Casimir bounds for spins 1/2 on a square orthobicupola

All 16 sites have spin s = 1/2. H = Σ J Sᵢ·Sⱼ over 32 bonds:
J = 3 on 1–2, 1–9, 1–13, 2–9, 2–13, 3–4, 3–10, 3–14, 4–10, 4–14, 5–6, 5–11, 5–15, 6–11, 6–15, 7–8, 7–12, 7–16, 8–12, 8–16
J = 1 on 1–8, 2–3, 4–5, 6–7, 9–10, 9–12, 10–11, 11–12, 13–14, 13–16, 14–15, 15–16
Bound E₀, the lowest of its 65,536 energies, by splitting H into solvable pieces.

Bounds are rounded outwards (lower ones down, upper ones up). Gaps, the slack and its shares come from the printed numbers.

If H is a sum of pieces, E₀ is at least the sum of their lowest eigenvalues. S(A) sums the spins on the sites A, so S(A)² = Σ s(s+1) + 2Σ Sᵢ·Sⱼ. Two such spins of sizes a and b, coupled to c (written a ⊗ b → c), have S(A)·S(B) = [c(c+1) − a(a+1) − b(b+1)]/2. Images are under the 16 symmetries generated by (9 13)(10 14)(11 15)(12 16), (1 2)(3 8)(4 7)(5 6)(10 12)(14 16) and (1 3 5 7)(2 4 6 8)(9 10 11 12)(13 14 15 16).

Minimizing each bond, E₀ ≥ −20×3×(1/2)×(1/2 + 1) − 12×(1/2)×(1/2 + 1) = −54. That would need S₁·S(2,8,9,13) = −4×0.75 = −3, below its minimum −1.5.

A star is a site with some of its neighbours. A linear program shares the couplings among stars:
  1.5 S₁·S(2,9,13) ≥ −1.5×(1/2)×(3/2 + 1) = −1.875 [8 images]
  0.5 S₁·S(8,9,13) ≥ −0.5×(1/2)×(3/2 + 1) = −0.625 [8 images]
  0.5 S₉·S(1,2,10) ≥ −0.5×(1/2)×(3/2 + 1) = −0.625 [16 images]
Pairs in several pieces get their full J: 2×1.5 = 3 on 1–2; 2×0.5 = 1 on 1–8, 9–10; 1.5 + 3×0.5 = 3 on 1–9 (and pairs equivalent by symmetry). So E₀ ≥ −8×1.875 − 8×0.625 − 16×0.625 = −30. No weights do better: ⟨Sᵢ·Sⱼ⟩ = −0.25 on 1–2, 1–8, 9–10; −0.5 on 1–9 (and images) obeys all such inequalities at this energy. But it makes S(1,2,9)² = 2.25 + 2×(−0.25 − 2×0.5) = −0.25, below its minimum 0.75.

Adding triangles:
  0.5 S₁·S(8,9,13) ≥ −0.5×(1/2)×(3/2 + 1) = −0.625 [8 images]
  0.5 S₉·S(1,2,10) ≥ −0.5×(1/2)×(3/2 + 1) = −0.625 [16 images]
  0.75 S(1,2,9)² ≥ 0.75×(1/2)×(3/2) = 0.5625 [8 images]
Pairs in several pieces get their full J: 2×1.5 = 3 on 1–2; 2×0.5 = 1 on 1–8, 9–10; 1.5 + 3×0.5 = 3 on 1–9 (and pairs equivalent by symmetry). Subtract the squares' s(s+1) terms, 18×0.75 = 13.5. So E₀ ≥ −8×0.625 − 16×0.625 + 8×0.5625 − 13.5 = −24. Bicliques such as S(1,2)·S(9,13) gain nothing.

Any state's mean energy bounds E₀ from above. A collinear state with 3, 4, 7, 8, 9, 11, 13, 15 down frustrates 1–2, 3–4, 5–6, 7–8 and gives −16×0.75 − 12×0.25 + 4×0.75 = −12. In a coupled state Sᵢ acts as gᵢS(A) (projection theorem), with g = 1 at first. Joining A to B adds the energy K times the product S(A)·S(B), where K = Σ J gᵢgⱼ over the bonds between them:
  Align S(1,2) to 1: g = 1/2, inner bonds 3×0.25 = 0.75.
  Align S(3,4) to 1: g = 1/2, inner bonds 3×0.25 = 0.75.
  Align S(5,6) to 1: g = 1/2, inner bonds 3×0.25 = 0.75.
  Align S(7,8) to 1: g = 1/2, inner bonds 3×0.25 = 0.75.
  Align S(9,13) to 1: g = 1/2.
  Align S(10,14) to 1: g = 1/2.
  Align S(11,15) to 1: g = 1/2.
  Align S(12,16) to 1: g = 1/2.
  S(1,2) with S(9,13), 1 ⊗ 1 → 0: product (0 − 2 − 2)/2 = −2, K = 4×3×(1/2)×(1/2) = 3, energy −6.
  S(5,6) with S(11,15), 1 ⊗ 1 → 0: product (0 − 2 − 2)/2 = −2, K = 4×3×(1/2)×(1/2) = 3, energy −6.
  S(3,4) with S(10,14), 1 ⊗ 1 → 0: product (0 − 2 − 2)/2 = −2, K = 4×3×(1/2)×(1/2) = 3, energy −6.
  S(7,8) with S(12,16), 1 ⊗ 1 → 0: product (0 − 2 − 2)/2 = −2, K = 4×3×(1/2)×(1/2) = 3, energy −6.
So E₀ ≤ 4×0.75 − 4×6 = −21, with S = 0.

method | certified E₀ | relative gap to −21.690
32 bonds | ≥ −54.000 | 149%
+ 176 stars | ≥ −30.000 | 38%
+ 8 triangles | ≥ −24.000 | 11%
+ 14 bicliques | ≥ −24.000 | 11%
+ mixtures of S(A)², S(B)², S(A)·S(B) on pairs, ≤ 6 connected sites, stars or bicliques (0.1 s) | ≥ −24.000 | 11%
SDP, ⟨O†O⟩ ≥ 0 for O linear in the spins (15 moments, <0.1 s) | ≥ −36.001 | 66%
SDP, O quadratic (431 moments, 0.9 s) | ≥ −21.796 | 0.49%
collinear | ≤ −12.000 | 45%
coupled | ≤ −21.000 | 3.2%
matrix-product state (70 multiplets kept, S = 0, 1 s) | ≤ −21.690 | 0

Uncertified ⟨Sᵢ·Sⱼ⟩, averaged over images, in the matrix-product state (coupled state in brackets): 0.243 (0.250) on 1–2, −0.151 (0.000) on 1–8, −0.482 (−0.500) on 1–9, −0.111 (0.000) on 9–10. The last split's slack, −21.69 + 24 = 2.31, divides among its pieces by how far their means in that state (from unrounded correlations) exceed their minima:
piece | mean | minimum | share with images
0.5 S₉·S(1,2,10) | −0.537 | −0.625 | 61%
0.5 S₁·S(8,9,13) | −0.557 | −0.625 | 24%
0.75 S(1,2,9)² | 0.607 | 0.5625 | 15%